Squares of spin sums for a Heisenberg magnet on a graph of seven sites and ten bonds

Site i has spin sᵢ and spin vector Sᵢ (ħ = 1). Enclose the lowest eigenvalue E₀ of
  (a) H = S₁·S₂ + S₁·S₃ + S₂·S₃ + S₃·S₄ + S₃·S₅ + S₄·S₆ + S₄·S₇ + S₅·S₆ + S₅·S₇ + S₆·S₇, with all spins 3/2
  (b) H = S₁·S₂ + 2S₁·S₃ + 2S₂·S₃ + S₃·S₄ + 2S₃·S₅ + S₄·S₆ + S₄·S₇ + S₅·S₆ + S₅·S₇ + 2S₆·S₇, with all spins 5/2

Bounds are rounded outwards (lower ones down, upper ones up). Percentages come from the rounded numbers as printed.

(a) Each Sᵢ² is a number, so any diagonal may be added to the matrix of couplings. The diagonal (1, 1, 3, 3, 3, 1, 1) makes it positive semidefinite:
  2H + S₁² + S₂² + 3S₃² + 3S₄² + 3S₅² + S₆² + S₇² = (S₁ + S₂ + S₃)² + (1/2)(2S₃ + S₄ + S₅)² + (S₄ + S₅ + S₆ + S₇)² + (3/2)(S₄ − S₅)².
So E₀ ≥ −[15/4 + 15/4 + 3·(15/4) + 3·(15/4) + 3·(15/4) + 15/4 + 15/4]/2 = −195/8 = −24.375. Not every square can vanish:
  (S₁ + S₂ + S₃)² ≥ 3/4, as its spin is at least 1/2.
  (2S₃ + S₄ + S₅)² ≥ 3. With A = S₃ and B = S₄ + S₅ it equals 2(A + B)² + 2A² − B², which is least when A + B, A and B have the spins 1/2, 3/2 and 2.
  (S₄ − S₅)² ≥ 3. With A = S₄ and B = S₅ it equals −(A + B)² + 2A² + 2B², which is least when the spins are 3, 3/2 and 3/2.
This adds [3/4 + (1/2)·3 + (3/2)·3]/2, and E₀ ≥ −21.

For an upper bound, take coherent spins in a plane, with sites 1 to 7 at 0°, 120°, 240°, 60°, 60°, 240°, 240°. Each bond gives its coupling times sᵢsⱼ times a cosine. Leaving out any zeros, ⟨H⟩ = (9/4)·(−1/2) + (9/4)·(−1/2) + (9/4)·(−1/2) + (9/4)·(−1) + (9/4)·(−1) + (9/4)·(−1) + (9/4)·(−1) + (9/4)·(−1) + (9/4)·(−1) + 9/4 = −117/8 = −14.625. For classical vectors of lengths sᵢ the same identity gives H ≥ −117/8, so this is a classical ground state.

To do better, take the state with
  S₃ + S₆ + S₇ (spin 9/2) and S₄ + S₅ (spin 3) coupled to spin 3/2 up, with scalar product −33/2 and ⟨S₃ᶻ⟩ = ⟨S₆ᶻ⟩ = ⟨S₇ᶻ⟩ = 11/10, ⟨S₄ᶻ⟩ = ⟨S₅ᶻ⟩ = −9/10
  the singlet S₁·S₂ = −15/4
In a group of sites at its largest spin p, Sᵢ acts as sᵢ/p times the group's spin, and an inner bond gives sᵢsⱼ. The moments follow from a rule: if spins p and q are coupled to total spin S with Sᶻ = S, the first has the mean z component [S(S+1) + p(p+1) − q(q+1)]/(2S + 2). A bond between separate factors of the state gives ⟨Sᵢᶻ⟩⟨Sⱼᶻ⟩. This gives ⟨H⟩ = −15/4 − 11/4 − 11/4 − 11/4 − 11/4 − 11/4 − 11/4 + 9/4 = −18.

Hence −21 ≤ E₀ ≤ −18, a gap of 17% of the trial energy's depth below the spectrum's mean (at 0). Numerically (uncertified) E₀ ≈ −19.0176, so the lower bound has 66% of the slack.

(b) The diagonal (1, 1, 7, 2, 3, 2, 2) makes the couplings positive semidefinite:
  2H + S₁² + S₂² + 7S₃² + 2S₄² + 3S₅² + 2S₆² + 2S₇² = (S₁ + S₂ + 2S₃)² + (1/3)(3S₃ + S₄ + 2S₅)² + (1/2)(S₄ + S₅ + 2S₆ + 2S₇)² + (7/6)(S₄ − S₅)².
So E₀ ≥ −[35/4 + 35/4 + 7·(35/4) + 2·(35/4) + 3·(35/4) + 2·(35/4) + 2·(35/4)]/2 = −315/4 = −78.75. Also
  (S₁ + S₂ + 2S₃)² ≥ 5. With A = S₁ + S₂ and B = S₃ it equals 2(A + B)² − A² + 2B², which is least when the spins are 3/2, 4 and 5/2.
  (S₄ − S₅)² ≥ 5. With A = S₄ and B = S₅ it equals −(A + B)² + 2A² + 2B², which is least when the spins are 5, 5/2 and 5/2.
This adds [5 + (7/6)·5]/2, and E₀ ≥ −220/3 ≥ −73.3334.

For an upper bound, take coherent spins in a plane, with sites 1 to 7 at 0°, 0°, 180°, 0°, 0°, 240°, 120°. Then ⟨H⟩ = 25/4 + (25/2)·(−1) + (25/2)·(−1) + (25/4)·(−1) + (25/2)·(−1) + (25/4)·(−1/2) + (25/4)·(−1/2) + (25/4)·(−1/2) + (25/4)·(−1/2) + (25/2)·(−1/2) = −225/4 = −56.25. For classical vectors the same identity gives H ≥ −225/4, so this is a classical ground state.

To do better, take the state with
  S₁ + S₂ + S₅ (spin 15/2) and S₃ coupled to spin 5 up, with scalar product −85/4 and ⟨S₁ᶻ⟩ = ⟨S₂ᶻ⟩ = ⟨S₅ᶻ⟩ = 85/36, ⟨S₃ᶻ⟩ = −25/12
  the singlet S₆·S₇ = −35/4
  S₄ᶻ = 5/2
This gives ⟨H⟩ = 25/4 + 2·(−85/12) + 2·(−85/12) + (−25/12)·(5/2) + 2·(−85/12) + 2·(−35/4) = −1415/24 ≤ −58.9583.

Hence −73.3334 ≤ E₀ ≤ −58.9583, a gap of 24% of the trial energy's depth below the spectrum's mean (at 0).